How a Zeeman field on C3 polarizes the rest of catechol

Catechol, C₆H₆O₂, has the SMILES Oc1ccccc1O, whose order numbers its heavy atoms. It is held planar, with these (y, z) in Å: O1 (−1.27, −1.96), C2 (−0.63, −0.74), C3 (−1.28, 0.49), C4 (−0.52, 1.67), C5 (0.87, 1.60), C6 (1.52, 0.36), C7 (0.77, −0.81), O8 (1.40, −2.02), H on O1 (−2.23, −1.83), H on O8 (0.71, −2.71). The other hydrogens lie on the outer bisectors, with C–H = 1.09 Å. Ĥ is the Coulomb Hamiltonian of 10 π electrons (48 more are frozen) in 8 orbitals: π₁² π₂² π₃² π₄² π₅² of Hartree–Fock (RHF) in cc-pVDZ, and the 3 virtual π combinations closest to the STO-3G space. Its rounded integrals define a finite-basis problem, not the continuum one. Energies are in Eh, with totals counted from E(RHF) = −380.451 Eh. The Fock levels are π₁ −0.613 (41% on O1), π₂ −0.555 (51% on O8), π₃ −0.472 (23% on C4), π₄ −0.333, π₅ −0.303 (24% on C4), π₆ 0.236, π₇ 0.248 and π₈ 0.466. Percentages are uncertified weights of orbitals on atoms and, below, of vectors in excitations i → a of the RHF determinant (only the largest are listed).

ψ is the lowest of 1176 ¹A′ states (in Cs), with energy E₀. Let O_b be the π spin S_z on atom b, in Löwdin-orthogonalized projections of the valence STO-3G functions. Adding −εO_a to Ĥ, where a is C3, changes ⟨O_b⟩ by εR_b to first order. Bound R_b, first when b is O1. Bounds are rounded outwards. Widths are taken from the printed bounds; other table entries, intermediate steps and diagnostics use unrounded values.

As an exception, the self-response's ratio to the uncoupled one comes from the printed numbers. Its range is rounded outwards.

R_b = 2⟨f|K⁻¹|g⟩, where K = Ĥ − E₀, and f and g are O_aψ and O_bψ, both triplets. An untimed diagonalization, then verified, supplies ψ and the gap in K ⪰ Δ for each symmetry in which f has a part:
symmetry | states | lowest state | Δ | f consists of | ‖f‖ | ‖g‖ | ⟨f, g⟩
³A′ | 1512 | 49% π₅ → π₇ | 0.188 | 41% π₄ → π₆ and 18% π₃ → π₆ | 0.3968 | 0.1377 | −0.006

For any x and y, with residuals r = f − Kx and s = g − Ky, J = ⟨f, y⟩ + ⟨x, s⟩ is off by ⟨r|K⁻¹|s⟩. As ‖2K⁻¹ − 1/Δ‖ ≤ 1/Δ, R_b lies in 2J + (⟨r, s⟩ ± ‖r‖‖s‖)/Δ (Barnsley–Robinson). With x = y = 0 this is (−0.006005 ± 0.3968×0.1377)/0.188 ≈ [−0.33, 0.26]. Taking x = f/ω, with f's mean excitation energy ω = 0.291, and y likewise, gives −0.0543 + (−0.0006237 ± 0.1682×0.03033)/0.188 ≈ [−0.085, −0.030]. Later rows make J stationary in larger spaces: the span of O_cψ over all atoms c, or excitations of the determinant. Widths are relative to the uncertified R_b = −0.0649.
x and y | dimension | ms | 2J | centre shift | ± | R_b | relative width | R_a
x = y = 0 | 0 | 8 | 0 | −0.032 | 0.291 | [−0.33, 0.26] | 909% | [0.00, 1.68]
x ∝ f, y ∝ g | 1 | 12 | −0.0543 | −0.0033 | 0.0271 | [−0.085, −0.030] | 85% | [1.08, 1.39]
span of all O_cψ | 7 | 10 | −0.0574 | −0.0101 | 0.0205 | [−0.088, −0.046] | 65% | [1.12, 1.42]
singles | 15 | 25 | −0.048 | −0.036 | 0.161 | [−0.25, 0.08] | 508% | [0.88, 2.22]
up to doubles | 150 | 22 | −0.049 | −0.036 | 0.136 | [−0.23, 0.06] | 447% | [0.98, 2.15]
up to triples | 600 | 33 | −0.0644 | −0.0023 | 0.0112 | [−0.078, −0.055] | 35% | [1.20, 1.32]
up to quadruples | 1170 | 54 | −0.0645 | −0.002 | 0.0051 | [−0.072, −0.061] | 17% | [1.213, 1.266]
up to quintuples | 1467 | 80 | −0.0649169 | 0.0000073 | 0.0000138 | [−0.064924, −0.064895] | 0.045% | [1.218922, 1.218957]

The 7 vectors made from the correlated ψ give an interval 6.9 times narrower than the 150 excitations of the determinant.

For all atoms, beside the uncertified sum over uncoupled RHF orbitals:
b | bonds from C3 | ⟨f, g⟩ | uncoupled | x ∝ f, y ∝ g | span of all O_cψ | up to quintuples | first of all the trial spaces to fix the sign
C3 | 0 | 0.1575 | 0.367 | [1.08, 1.39] | [1.12, 1.42] | [1.218922, 1.218957] | x ∝ f, y ∝ g
C2 | 1 | −0.0799 | −0.148 | [−0.84, −0.47] | [−0.84, −0.55] | [−0.662886, −0.662828] | x ∝ f, y ∝ g
C4 | 1 | −0.0748 | −0.137 | [−0.78, −0.47] | [−0.81, −0.51] | [−0.624842, −0.624809] | x ∝ f, y ∝ g
O1 | 2 | −0.0060 | −0.017 | [−0.085, −0.030] | [−0.088, −0.046] | [−0.064924, −0.064895] | x ∝ f, y ∝ g
C5 | 2 | 0.0156 | 0.005 | [0.12, 0.43] | [0.17, 0.47] | [0.294927, 0.294960] | x ∝ f, y ∝ g
C7 | 2 | 0.0140 | 0.003 | [0.05, 0.41] | [0.14, 0.43] | [0.259492, 0.259554] | x ∝ f, y ∝ g
C6 | 3 | −0.0276 | −0.073 | [−0.58, −0.27] | [−0.63, −0.33] | [−0.449552, −0.449517] | x ∝ f, y ∝ g
O8 | 3 | 0.0013 | −0.0001 | [−0.010, 0.053] | [0.007, 0.055] | [0.028706, 0.028736] | span of all O_cψ

Alternation of the sign with the number of bonds provably fails at O1 and O8. By the best bounds on R_a, the self-response is 3.32 to 3.33 times the uncoupled one.